Ground-space overlaps and the gap of a qubit chain with a matrix-product ground state

On an infinite chain with the states |0⟩, |1⟩, Ω has amplitudes ⋯A(s₁)A(s₂)⋯, where
A(0) = [[0,2,0], [0,0,−1], [−3,0,0]]
A(1) = [[2,0,0], [0,−1,0], [0,0,−2]]
In H = Σhᵢ, each h projects 4 adjacent sites on the kernel of their density matrix in Ω. Bound the bulk gap Δ.

All bounds are rounded outwards (lower ones down, upper ones up). Percentages come from the printed bounds.

The entries of A(s₁)A(s₂)A(s₃)A(s₄) give the 4-site states that occur in Ω:
(1,1): 12|0001⟩ − 12|0010⟩ − 6|0100⟩ + 12|1000⟩ + 16|1111⟩
(1,2): 12|0000⟩ − 2|0111⟩ + 4|1011⟩ − 8|1101⟩ + 16|1110⟩
(1,3): −8|0011⟩ − 4|0101⟩ − 2|0110⟩ + 8|1001⟩ + 4|1010⟩ − 8|1100⟩
(2,1): 12|0011⟩ − 12|0101⟩ + 12|0110⟩ − 6|1001⟩ + 6|1010⟩ + 3|1100⟩
(2,2): −6|0001⟩ + 12|0010⟩ − 12|0100⟩ − 6|1000⟩ + |1111⟩
(2,3): −6|0000⟩ + 8|0111⟩ + 4|1011⟩ + 2|1101⟩ + |1110⟩
(3,1): −18|0000⟩ − 24|0111⟩ + 24|1011⟩ − 24|1101⟩ + 24|1110⟩
(3,2): −6|0011⟩ + 12|0101⟩ − 24|0110⟩ − 12|1001⟩ + 24|1010⟩ − 24|1100⟩
(3,3): −12|0001⟩ − 6|0010⟩ + 12|0100⟩ − 12|1000⟩ + 16|1111⟩
They span 9 of 16 dimensions. Products of length 4 span all 3×3 matrices and 5 sites have exactly 9 zero-energy states. So on any longer stretch those differ only by their end indices, and Ω is the infinite chain's only one.

Lower bounds. Let εₘ be the least nonzero level of m consecutive terms with open ends. Terms more than 3 apart commute, so their products are ≥ 0, and ‖h‖ ≤ 1. Squaring the block and adding its translates, as Knabe did, then gives Δ ≥ (mεₘ − 3²)/(m − 3), which no length below makes positive. A semidefinite program also finds a γ for which H² − γH splits into positive m-term pieces and positive distant products, so Δ ≥ γ.
m | largest matrix | εₘ ≥ | unknowns in the program | γ | seconds
4 | 43 | 0.1080 | 532 | fails (≈ −0.093) | 0.2
5 | 86 | 0.1210 | 2420 | 0.110 | 4
6 | 171 | 0.1336 | – | not run | 0.06
7 | 342 | 0.1395 | – | not run | 0.2
8 | 683 | 0.1380 | – | not run | 1

The transfer map E(X) = ΣA(s)XA(s)ᵀ is [[4,4,0], [0,1,1], [9,0,4]] on X₁₁,X₂₂,X₃₃ and [[−2,−2,0], [0,2,3], [−6,0,−4]] on X₁₂,X₂₃,X₃₁ (likewise transposed). From (x³ + 4x² − 4x − 52)²(x³ − 9x² + 24x − 52) = 0 its top eigenvalue is λ = 6.547, with left eigenvector L = diag(1, 0.7211, 0.2830) and right R = diag(1, 0.6369, 3.533). The next in modulus is 4.15e^(±0.82πi), so the correlation length is 2.19.

Inner products of n-site ground states are entries of Eⁿ, here block by block:
E²: [[16,20,4], [9,1,5], [72,36,16]]; [[4,0,−6], [−18,4,−6], [36,12,16]]
E³: [[100,84,36], [81,37,21], [432,324,100]]; [[28,−8,24], [72,44,36], [−168,−48,−28]]
They fix δ = ‖G_XY G_YZ − G_XYZ‖, where G projects on the zero-energy states of adjacent stretches X, Y, Z. Following Fannes, Nachtergaele and Werner, cover the chain by blocks XY of m terms, s = |X| = |Z| sites apart. Each is at least εₘ(1 − G), and those projectors add up to an operator with gap at least 1 − 2δ. Averaging over the s placements gives Δ ≥ (s/m)εₘ(1 − 2δ):
4+3+4 sites: δ ≤ 0.568, no bound
4+4+4 sites: δ ≤ 0.312, Δ ≥ (4/5)·0.1210·0.376 ≥ 0.0363
5+4+5 sites: δ ≤ 0.297, Δ ≥ (5/6)·0.1336·0.406 ≥ 0.0452
5+5+5 sites: δ ≤ 0.141, Δ ≥ (5/7)·0.1395·0.718 ≥ 0.0715
6+5+6 sites: δ ≤ 0.141, Δ ≥ (6/8)·0.1380·0.718 ≥ 0.0743
Nachtergaele's martingale method instead sorts an excitation by the leftmost site Z at which it leaves the ground space. If YZ has n sites and m terms, X is infinite and δ√n < 1, then Δ ≥ εₘ(1 − δ√n)²/m:
∞+6+1 sites: δ ≤ 0.113, δ√7 ≤ 0.299, Δ ≥ 0.1080·0.701²/4 ≥ 0.0132
∞+7+1 sites: δ ≤ 0.0822, δ√8 ≤ 0.233, Δ ≥ 0.1210·0.767²/5 ≥ 0.0142
∞+8+1 sites: δ ≤ 0.067, δ√9 ≤ 0.201, Δ ≥ 0.1336·0.799²/6 ≥ 0.0142
∞+9+1 sites: δ ≤ 0.044, δ√10 ≤ 0.14, Δ ≥ 0.1395·0.86²/7 ≥ 0.0147
∞+10+1 sites: δ ≤ 0.0244, δ√11 ≤ 0.081, Δ ≥ 0.1380·0.919²/8 ≥ 0.0145

One site has density matrix [[0.475,0], [0,0.525]]. A single mode Σₓe^(ikx)(Oₓ − ⟨O⟩)Ω is orthogonal to Ω, so Δ is at most its energy f/S, where f and S are the Fourier sums over all x of ⟨O₀†HOₓ⟩ and of the connected Cₓ = ⟨O₀†Oₓ⟩. Cₓ and S come from unrounded values. Leaving out each O that repeats a bound:
O | ⟨O⟩ | C₀, C₁, C₂ | f | k | S | Δ ≤
|0⟩⟨0| | 0.475 | 0.249, 0.0319, −0.00133 | 0.4607 − 0.08044 cos k − 0.1540 cos 2k − 0.03620 cos 3k | 0 | 0.2953 | 0.644
|0⟩⟨1| | 0 | 0.525, −0.0967, 0.00668 | 0.8164 + 0.1819 cos k − 0.2773 cos 2k − 0.05740 cos 3k | π | 0.5726 | 0.725
|1⟩⟨0| | 0 | 0.475, −0.0967, 0.00668 | 0.7214 + 0.09649 cos k − 0.1510 cos 2k − 0.03264 cos 3k | π | 0.5219 | 0.971
Optimizing a plane wave of one tensor that replaces the A's on 1, 2, 3, 4, 5, 6 sites (9, 18, 36, 72, 144, 288 parameters, 0.9 s) gives Δ ≤ 0.239, 0.232, 0.219, 0.213, 0.210, 0.208 at k = 41π/48.

So 0.110 ≤ Δ ≤ 0.208, a width of 47% of the upper bound. Overlapping blocks reach 36% of the upper bound, and the martingale method 7.1%.